²⁷Al in the d5/2–s1/2–d3/2 shell model with a quadrupole force, spin 1/2

²⁷Al is modelled as five protons and six neutrons outside an inert ¹⁶O core, in the finite basis of the orbits 0d5/2, 1s1/2 and 0d3/2 at ε = 0, 0.9 and 5.1 MeV. They interact only through the force −0.2 MeV·(r₁r₂/b²)² P₂(cos θ₁₂) between distinct nucleons, for oscillator orbitals of length b. Bound E, the lowest of the 5,639 levels with spin I = 1/2.

Bounds are rounded outwards (lower ones down, upper ones up). Gaps come from the printed numbers, and each set of other percentages is rounded to sum to 100%, counting any unlisted rest.

Diagonal elements of the interaction V, in MeV:
d5/2–d5/2, J = 0…5: −0.56, −0.37, −0.06, 0.23, 0.28, −0.20
d5/2–s1/2, J = 2, 3: 0.08, −0.40 (T = 0) and −0.08, 0.40 (T = 1)
d5/2–d3/2, J = 1…4: −0.43, 0.15, 0.22, −0.20 (T = 0) and −0.35, −0.04, 0.40, −0.08 (T = 1)
s1/2–s1/2, J = 0, 1: 0, 0
s1/2–d3/2, J = 1, 2: −0.40, −0.08 (T = 0) and 0.40, 0.08 (T = 1)
d3/2–d3/2, J = 0…3: −0.49, −0.10, 0.29, −0.10
Between J = 0 pairs in d5/2, s1/2, d3/2, V ≈ [−0.56, −0.69, −0.17; −0.69, 0, −0.57; −0.17, −0.57, −0.49].

Average over all determinants of protons (d5/2)⁵, neutrons (d5/2)⁶. Pair counts times means of the unrounded V, isospin 0 then 1, are 17.5·(−0.080) + 37.5·0.112 for d5/2–d5/2. With Σε = 0, this centroid, taken without regard to spin, is 2.80.

H is the sum over 55 pairs of V + (ε₁ + ε₂)/10, whose lowest eigenvalues, with their (J, T), are at least −1.101 (0, 1), −1.035 (1, 0), −0.811 (3, 0) and −0.682 (2, 1). So E ≥ 55·(−1.101) ≥ −60.56. By Sasaki's bound one pair state holds at most (11 − 1)/2 = 5 pairs, so filling the multiplets gives E ≥ 15·(−1.101) + 15·(−1.035) + 25·(−0.811) ≥ −52.32.

Minimizing ⟨H⟩ over two-body density matrices that obey necessary conditions gives a lower bound. Coupled to good angular momentum, the matrix has 63 entries, with ⟨I²⟩ = 3/4 and ⟨T²⟩ ≥ 3/4. D, Q and G require ⟨O†O⟩ ≥ 0 for O = aa, a†a† and a†a, and T1 and T2 require ⟨O†O + OO†⟩ ≥ 0 for a†a†a† and a†a†a, in blocks labelled by the rank and isospin of O. Where a row's optimum clearly violates a block not yet imposed, one is named.
conditions | blocks, largest size | E ≥ | gap | violated eigenvalue | time
D | 10, 5 | −39.64 | 1980% | G(1, 0): −9.4 | 40 ms
DQ | 20, 5 | −31.40 | 1576% | G(1, 0): −4.5 | 50 ms
DG | 22, 8 | −3.33 | 200% | Q(3, 0): −0.13 | 70 ms
DQG | 32, 8 | −2.84 | 176% | T1(1/2, 1/2): −0.19 | 80 ms
+T1 | 45, 22 | −1.38 | 105% | T2(3/2, 1/2): −0.079 | 0.2 s
+T2 | 60, 66 | −1.02 | 87% | – | 1 s
From above, diagonalization (80,115 states, 23 s) gives 0.76. So −1.02 ≤ E ≤ 0.76 MeV, with the lower bound from the +T2 row, whose own certificate isn't printed. Gaps to that upper bound are shares of 2.04 MeV, the trial state's gain below the centroid.

In the trial state, the DQG certificate's squares make up its gap of 3.60 MeV (G 71%, Q 20%, D 9%). Of its 12 G blocks, these matter most. Listed, from unrounded values, are the lowest eigenvalue at the DQ optimum, the MeV lost if the block is dropped, its squares' value in the trial state, and the main transitions in its leading square.
block | eigenvalue | loss | value | transitions
(1, 1) | −2.18 | 1.6 | 0.67 | 70% d3/2→d5/2, 13% s1/2→s1/2, 8% d5/2→d5/2
(1, 0) | −4.50 | 1.4 | 0.18 | 49% d3/2→d5/2, 33% d3/2→d3/2, 10% d5/2→d5/2
(2, 0) | −3.69 | 1.1 | 0.33 | 67% d3/2→d5/2, 12% d5/2→d5/2, 9% d3/2→s1/2
(3, 0) | −3.04 | 0.90 | 0.64 | 35% s1/2→d5/2, 22% d5/2→s1/2, 21% d5/2→d5/2
(2, 1) | −0.94 | 0.39 | 0.25 | 44% d3/2→s1/2, 31% s1/2→d5/2, 13% d3/2→d5/2
(3, 1) | −0.76 | 0.17 | 0.42 | 33% s1/2→d5/2, 26% d3/2→d5/2, 18% d5/2→d5/2
(4, 0) | −2.03 | 0.11 | 0.05 | 93% d3/2→d5/2, 7% d5/2→d5/2
(0, 1) | −1.80 | 0.0088 | 0.02 | 68% d3/2→d3/2, 31% d5/2→d5/2

The orbits' occupations (uncertified), and the number of pairs in the fullest J = 0 isotriplet:
optimum | d5/2 | s1/2 | d3/2 | pairs
DQ | 6.00 | 2.00 | 3.00 | 34.35
DQG | 7.79 | 2.17 | 1.04 | 3.09
+T1 | 8.67 | 2.05 | 0.28 | 2.77
+T2 | 8.79 | 1.91 | 0.30 | 2.58
diagonalization | 9.08 | 1.67 | 0.25 | 2.42

With ⟨H⟩ ≤ 0.76 added, the last rung proves that the lowest state has, on average, 6.85 to 10.67 nucleons in d5/2, 0.24 to 3.52 in s1/2 and 0.00 to 1.46 in d3/2. So d5/2 holds at least 0.33 fewer than the 11 of simple filling.